Sharing the field among bonds: the XYZ model in a field on an infinite decorated chain of three sites per cell

Each site has a spin ½ with Pauli matrices X, Y, Z, and a string is a product of these. H is the sum of h over all shifts of the site numbers by multiples of 3. Enclose the ground-state energy per cell, e₀, for
  (a) h = −2X₁X₂ − 2Y₁Y₂ + 3X₁X₃ + 2X₁X₄ − 2Y₁Y₄ − 2X₃X₆ − 6Z₁ − 8Z₂ − 6Z₃
  (b) h = −8X₁X₂ + Z₁Z₂ − 18X₁X₃ − 2Y₁Y₃ − 8X₁X₄ + Z₁Z₄ − 18X₃X₆ − 2Y₃Y₆ − 15Z₁ − 3Z₂ − 18Z₃
  (c) h = −2X₁X₂ − Y₁Y₂ + 2Z₁Z₂ − 2X₁X₃ + Y₁Y₃ + Z₁Z₃ − 3X₁X₄ − Y₁Y₄ − Z₁Z₄ − 3X₃X₆ + Y₃Y₆ + 2Z₃Z₆ − 6Z₁ − 6Z₂ − Z₃
  (d) h = −3X₁X₂ + 2Z₁Z₂ − 3X₁X₃ − 2X₁X₄ − Y₁Y₄ − 3X₃X₆ + Y₃Y₆ + 2Z₃Z₆ − Z₁ − 8Z₂ − 2Z₃

Bounds are rounded outwards (lower ones down, upper ones up). Percentages come from the rounded numbers as printed.

(a) Giving each term its own lowest eigenvalue, e₀ ≥ −33. On one bond, ZZ = q = ±1 is conserved, so YY = −qXX and the second Z is q times the first. That leaves two anticommuting strings, so xXX + yYY + zZZ with fields −b and −b′ has the lowest level qz − √((x − qy)² + (b + qb′)²), listed below for q = 1 and then −1. Each site's field may be divided among its bonds so as to raise the total. Split h, up to shifts, into the left sides of
  −2X₁X₂ − 2Y₁Y₂ − (1/2)Z₁ − 8Z₂ ≥ min(−√(0² + (17/2)²), −√(4² + (15/2)²)) = −17/2
  3X₁X₃ − (1/2)Z₁ − (7/2)Z₃ ≥ min(−√(3² + 4²), −√(3² + 3²)) = −5
  2X₁X₄ − 2Y₁Y₄ − 3Z₁ − 2Z₄ ≥ min(−√(4² + 5²), −√(0² + 1²)) = −√41
  −2X₃X₆ − (5/2)Z₆ ≥ min(−√(2² + (5/2)²), −√(2² + (5/2)²)) = −√41/2
So e₀ ≥ −27/2 − 3√41/2 ≥ −23.1047.

For an upper bound, take the state (unnormalized, with Z = 1 on ↑), repeated every three sites:
  7|↑↑↑⟩ − |↓↑↓⟩ on sites 1, 2 and 3, with ⟨X₁⟩ = ⟨Y₁⟩ = ⟨X₃⟩ = ⟨X₁X₂⟩ = ⟨Y₁Y₂⟩ = 0, ⟨Z₁⟩ = ⟨Z₃⟩ = 24/25, ⟨Z₂⟩ = 1, ⟨X₁X₃⟩ = −7/25
A term's mean is the product of its parts' means in the blocks. This gives ⟨h⟩ = 3·(−7/25) − 6·(24/25) − 8 − 6·(24/25) = −20.36.

Hence −23.1047 ≤ e₀ ≤ −20.36, a gap of 13% of the trial energy's depth below the spectrum's mean (at 0). A ring of 12 sites gives −21.151 (uncertified).

(b) Term by term, e₀ ≥ −94. Split h, up to shifts, into the left sides of
  −8X₁X₂ + Z₁Z₂ − 3Z₁ − 3Z₂ ≥ min(1 − √(8² + 6²), −1 − √(8² + 0²)) = −9
  −18X₁X₃ − 2Y₁Y₃ − 6Z₁ − 6Z₃ ≥ min(−√(16² + 12²), −√(20² + 0²)) = −20
  −8X₁X₄ + Z₁Z₄ − 3Z₁ − 3Z₄ ≥ −9
  −18X₃X₆ − 2Y₃Y₆ − 6Z₃ − 6Z₆ ≥ −20
So e₀ ≥ −58.

Both values of q tie on every bond, as these fields are tuned to make a product state exact. With ⟨Z⟩ = 1/3 and ⟨X⟩ = 2√2/3 on every site, ⟨h⟩ = −52·(8/9) + 2·(1/9) − 36·(1/3) = −58. The bounds meet, so e₀ = −58.

(c) Term by term, e₀ ≥ −33. Split h, up to shifts, into the left sides of
  −2X₁X₂ − Y₁Y₂ + 2Z₁Z₂ − (5/2)Z₁ − 6Z₂ ≥ min(2 − √(1² + (17/2)²), −2 − √(3² + (7/2)²)) = −2 − √85/2
  −2X₁X₃ + Y₁Y₃ + Z₁Z₃ − 2Z₁ − (1/2)Z₃ ≥ min(1 − √(3² + (5/2)²), −1 − √(1² + (3/2)²)) = 1 − √61/2
  −3X₁X₄ − Y₁Y₄ − Z₁Z₄ − (3/2)Z₄ ≥ min(−1 − √(2² + (3/2)²), 1 − √(4² + (3/2)²)) = −7/2
  −3X₃X₆ + Y₃Y₆ + 2Z₃Z₆ − (1/2)Z₆ ≥ min(2 − √(4² + (1/2)²), −2 − √(2² + (1/2)²)) = −2 − √17/2
So e₀ ≥ −13/2 − √17/2 − √61/2 − √85/2 ≥ −17.0765.

For an upper bound, take these blocks side by side, repeated every three sites:
  2|↑⟩ + |↓⟩ on site 1, with ⟨X₁⟩ = 4/5, ⟨Y₁⟩ = 0, ⟨Z₁⟩ = 3/5
  6|↑⟩ + |↓⟩ on site 2, with ⟨X₂⟩ = 12/37, ⟨Y₂⟩ = 0, ⟨Z₂⟩ = 35/37
  |↑⟩ + |↓⟩ on site 3, with ⟨X₃⟩ = 1, ⟨Y₃⟩ = ⟨Z₃⟩ = 0
This gives ⟨h⟩ = −2·(4/5)·(12/37) + 2·(3/5)·(35/37) − 2·(4/5) − 3·(4/5)·(4/5) − (3/5)·(3/5) − 3 − 6·(3/5) − 6·(35/37) ≤ −15.5394.

Hence −17.0765 ≤ e₀ ≤ −15.5394, a gap of 9.9% of the trial energy's depth below the spectrum's mean (at 0). A ring of 12 sites gives −15.654.

(d) Term by term, e₀ ≥ −28. Split h, up to shifts, into the left sides of
  −3X₁X₂ + 2Z₁Z₂ − 2Z₁ − 8Z₂ ≥ min(2 − √(3² + 10²), −2 − √(3² + 6²)) = −2 − 3√5
  −3X₁X₃ ≥ min(−√(3² + 0²), −√(3² + 0²)) = −3
  −2X₁X₄ − Y₁Y₄ + (1/2)Z₁ + (1/2)Z₄ ≥ min(−√(1² + 1²), −√(3² + 0²)) = −3
  −3X₃X₆ + Y₃Y₆ + 2Z₃Z₆ − Z₃ − Z₆ ≥ min(2 − √(4² + 2²), −2 − √(2² + 0²)) = −4
So e₀ ≥ −12 − 3√5 ≥ −18.7083.

For an upper bound, take these blocks side by side, repeated every three sites:
  5|↑↑⟩ + |↑↓⟩ + 6|↓↑⟩ + |↓↓⟩ on sites 1 and 2, with ⟨X₁⟩ = 62/63, ⟨Y₁⟩ = 0, ⟨Z₁⟩ = ⟨Z₁Z₂⟩ = −11/63, ⟨Z₂⟩ = 59/63, ⟨X₁X₂⟩ = 22/63
  6|↑⟩ + 5|↓⟩ on site 3, with ⟨X₃⟩ = 60/61, ⟨Y₃⟩ = 0, ⟨Z₃⟩ = 11/61
This gives ⟨h⟩ = −3·(22/63) + 2·(−11/63) − 3·(62/63)·(60/61) − 2·(62/63)·(62/63) − 3·(60/61)·(60/61) + 2·(11/61)·(11/61) + 11/63 − 8·(59/63) − 2·(11/61) ≤ −16.7533.

Hence −18.7083 ≤ e₀ ≤ −16.7533, a gap of 12% of the trial energy's depth below the spectrum's mean (at 0). A ring of 12 sites gives −16.860.